Extinction rate of a population with dormancy

Each site of an infinite chain is empty (0) or holds a particle (active, A, or dormant, D). Strings of adjacent sites change as follows:
A → 0 at rate 1
A → D at rate 0.5
D → A at rate 0.5
A0 → AA and 0A → AA at rate 0.5 each
A0 → 0A and 0A → A0 at rate 1 each
Bound the gap α above the empty state: the supremum of the rates at which the mean particle number decays exponentially from every finite start.

Bounds are rounded outwards (lower ones down, upper ones up). The percentage width comes from the printed bounds.

Let [w] count the occurrences of a pattern w, with * for any site, and let a prime denote the expected rate of change. Empty sites can be eliminated, as in [A0] = [A] − [AA] − [AD]. Then
[A]′ = −0.5[A] + 0.5[D] − [AA] − 0.5[AD] − 0.5[DA]
[D]′ = 0.5[A] − 0.5[D]
[AA]′ = [A] − 6[AA] + 3[A*A] − [AAA] + [AAD] − 3[ADA] + [DAA]
[AD]′ = 0.5[AA] − 3[AD] + 0.5[DD] + 1.5[A*D] − 0.5[AAD] − 1.5[ADD] + [DAD]
[DA]′ = 0.5[AA] − 3[DA] + 0.5[DD] + 1.5[D*A] − 0.5[DAA] + [DAD] − 1.5[DDA]
[DD]′ = 0.5[AD] + 0.5[DA] − [DD]

Lower bounds. These equations need not close. It is enough to find a combination F, at least a multiple of the particle number, with F′ ≤ −γF in every finite configuration; then α ≥ γ.
- F = [A] + [D] has F′ = −[AA] − 0.5[AD] − 0.5[DA]. On the configurations A, D, AA, AD, DA, DD, −F′/F is 0, 0, 0.50, 0.25, 0.25, 0. In general −F′ = [AA] + 0.5[AD] + 0.5[DA] ≥ 0, which does not show decay.
- F = 5[A] + 6[D] − [AA] − [AD] − [DA] − [DD] = 4[A] + 5[D] + [0A] + [0D] has F′ = −0.5[A] − 0.5[D] − 3[A*A] − 1.5[A*D] + [AAA] − 0.5[AAD] + 3[ADA] + 1.5[ADD] − 1.5[D*A] − 0.5[DAA] − 2[DAD] + 1.5[DDA]. On the configurations A, D, AA, AD, DA, DD, −F′/F is 0.100, 0.083, 0.111, 0.100, 0.100, 0.091. In general −F′ − 0.083F = 0.002[D] + 0.253[AA] + 0.168[AD] + 0.168[DA] + 0.083[DD] + 0.085[0A0] + 3[A0A] + 1.5[A0D] + 1.915[AAA] + 1.915[AAD] + 1.5[D0A] + 1.915[DAA] + 1.915[DAD] ≥ 0, so α ≥ 0.083.

Upper bounds. Ending the process once its particles span more than 2 sites only speeds the decay. The shapes A, D, AA, AD, DA, DD then have the generator G = [[−2.5,0.5,1,0,0,0], [0.5,−0.5,0,0,0,0], [2,0,−6,0.5,0.5,0], [0,1,0.5,−3.5,0,0.5], [0,1,0.5,0,−3.5,0.5], [0,0,0,0.5,0.5,−1]]. The vector f = (12, 38, 7, 17, 17, 26) has −Gf = (4, 13, 1, 5, 5, 9) ≤ 0.347f, so α ≤ 0.347. Widths 1, 2, 3, 5, 7 with f optimized give 0.382, 0.340, 0.291, 0.219, 0.180 (the last in 2 s).

An F with F′ ≥ −γF likewise gives α ≤ γ. Linear programs over the patterns up to each length, verified in integers, give:
length | α ≥ | α ≤ | seconds
1 | none | 0.293 | 0.2
2 | 0.0921 | 0.249 | 0.2
3 | 0.121 | 0.207 | 0.2
4 | 0.131 | 0.181 | 0.7
5 | 0.135 | 0.167 | 7

So 0.135 ≤ α ≤ 0.167, a width of 19% of the upper bound. Of the lengths tried, 2 is the first to prove exponential extinction.